Barta and Temple with polynomials for a quartic potential in a disc

(a) A particle in the unit disc, with ψ = 0 on the boundary, has H = −∇² + V with V = −8r⁴ (ħ²/2m = 1). E₀ is its lowest energy with angular momentum ℓ = 1. Enclose E₀.
(b) As in (a), with V = −12r⁴.

Bounds are rounded outwards (lower ones down, upper ones up), and the second level without V is rounded down. Gaps and percentages come from the rounded numbers as printed.

(a) Writing ψ = re^(iθ)f(r) makes f a radial function in 4 dimensions, with ∇²f = f″ + 3f′/r and weight r³.

If f > 0 inside, Barta's inequality gives E₀ ≥ inf U, where U = Hf/f.

For f = (1 − r²)(1 − r²/2) = 1 − 3r²/2 + r⁴/2, Hf = 12 − 12r² − 8r⁴ + 12r⁶ − 4r⁸, and
  (2 − r²)(U − 12) = 12r² − 16r⁴ + 8r⁶ = 8r²(r² − 1)² + 4r² ≥ 0
so E₀ ≥ 12.

For f = (1 − r²)(1 − 16r²/25 + 3r⁴/25) = 1 − 41r²/25 + 19r⁴/25 − 3r⁶/25, Hf = 328/25 − 456r²/25 − 56r⁴/25 + 328r⁶/25 − 152r⁸/25 + 24r¹⁰/25, and
  (1 − r)(1 + r)(25 − 16r² + 3r⁴)(U − 328/25) = 2048r²/25 − 7632r⁴/25 + 9184r⁶/25 − 152r⁸ + 24r¹⁰ = r²(r² − 2/3)²[24(r² − 5/2)² + 1102/75] + 32r²(r² − 91/180)² + 1102r²/2025 ≥ 0
so E₀ ≥ 328/25 = 13.12.

Without V the second level of this sector is j² > 49, with j the second zero of the Bessel function of order 1. As
  V + 8 = 8 − 8r⁴ = (1 − r²)(8 + 8r²) ≥ 0
H's second level is E₁ ≥ 49 − 8 = 41 = ρ. If E₁ ≥ ρ, then (H − E₀)(H − ρ) ≥ 0, so a state of mean energy η < ρ and variance σ² gives Temple's bounds η − σ²/(ρ − η) ≤ E₀ ≤ η.

For f = 1 − 3r²/2 + r⁴/2, (H − 13)f = −1 + 15r²/2 − 29r⁴/2 + 12r⁶ − 4r⁸. Averaging over the normalized measure, ⟨rⁿ⟩ = 4/(n + 4). Then
  ‖f‖² = ⟨1 − 3r² + 13r⁴/4 − 3r⁶/2 + r⁸/4⟩ = 1 − 2 + 13/8 − 3/5 + 1/12 = 13/120
  (f, (H − 13)f) = ⟨−1 + 9r² − 105r⁴/4 + 75r⁶/2 − 117r⁸/4 + 12r¹⁰ − 2r¹²⟩ = −1 + 6 − 105/8 + 15 − 39/4 + 24/7 − 1/2 = 3/56
  ‖(H − 13)f‖² = ⟨1 − 15r² + 341r⁴/4 − 483r⁶/2 + 1593r⁸/4 − 408r¹⁰ + 260r¹² − 96r¹⁴ + 16r¹⁶⟩ = 1 − 10 + 341/8 − 483/5 + 531/4 − 816/7 + 65 − 64/3 + 16/5 = 59/840
so η = 13 + (3/56)/(13/120) = 1228/91 and σ² = (59/840)/(13/120) − (45/91)² = 3344/8281. Thus E₀ ≥ 1228/91 − (3344/8281)/(41 − 1228/91) = 33740/2503 > 13.4798.

So 13.4798 ≤ E₀ ≤ 13.4946, a gap of 0.10% of the kinetic energy (14.7). Numerically (uncertified) E₀ ≈ 13.48296. On the same scale the lower bounds 12.0000, 13.1200 and 13.4798 miss it by 10%, 2.5% and 0.021%, and the upper by 0.079%.

(b) For f = (1 − r²)(1 − r²/2) = 1 − 3r²/2 + r⁴/2, Hf = 12 − 12r² − 12r⁴ + 18r⁶ − 6r⁸, and
  (2 − r²)(U − 12) = 12r² − 24r⁴ + 12r⁶ = 12r²(1 − r²)² ≥ 0
so E₀ ≥ 12.

For f = (1 − r²)(1 − 9r²/16 + 3r⁴/32) = 1 − 25r²/16 + 21r⁴/32 − 3r⁶/32, Hf = 25/2 − 63r²/4 − 15r⁴/2 + 75r⁶/4 − 63r⁸/8 + 9r¹⁰/8, and
  (1 − r)(1 + r)(32 − 18r² + 3r⁴)(U − 99/8) = 4 + 459r²/4 − 3999r⁴/8 + 5097r⁶/8 − 252r⁸ + 36r¹⁰ = r²(r² − 7/12)²[36(r² − 35/12)² + 589/8] + (709/48)(r² − 1/2)² + 59/192 + 33r²/128 ≥ 0
so E₀ ≥ 99/8 = 12.375.

As
  V + 12 = 12 − 12r⁴ = (1 − r²)(12 + 12r²) ≥ 0
H's second level is E₁ ≥ 49 − 12 = 37 = ρ.

For f = 1 − 3r²/2 + r⁴/2, (H − 13)f = −1 + 15r²/2 − 37r⁴/2 + 18r⁶ − 6r⁸. Averaging over the normalized measure, ⟨rⁿ⟩ = 4/(n + 4). Then
  ‖f‖² = ⟨1 − 3r² + 13r⁴/4 − 3r⁶/2 + r⁸/4⟩ = 1 − 2 + 13/8 − 3/5 + 1/12 = 13/120
  (f, (H − 13)f) = ⟨−1 + 9r² − 121r⁴/4 + 99r⁶/2 − 169r⁸/4 + 18r¹⁰ − 3r¹²⟩ = −1 + 6 − 121/8 + 99/5 − 169/12 + 36/7 − 3/4 = −13/840
  ‖(H − 13)f‖² = ⟨1 − 15r² + 373r⁴/4 − 627r⁶/2 + 2497r⁸/4 − 756r¹⁰ + 546r¹² − 216r¹⁴ + 36r¹⁶⟩ = 1 − 10 + 373/8 − 627/5 + 2497/12 − 216 + 273/2 − 48 + 36/5 = 1/120
so η = 13 + (−13/840)/(13/120) = 90/7 and σ² = (1/120)/(13/120) − (1/7)² = 36/637. Thus E₀ ≥ 90/7 − (36/637)/(37 − 90/7) = 28242/2197 > 12.85480.

So 12.85480 ≤ E₀ ≤ 12.85715, a gap of 0.016% of the kinetic energy (14.8). Numerically (uncertified) E₀ ≈ 12.856388. On the same scale the lower bounds 12.00000, 12.37500 and 12.85480 miss it by 5.8%, 3.3% and 0.011%, and the upper by 0.0051%.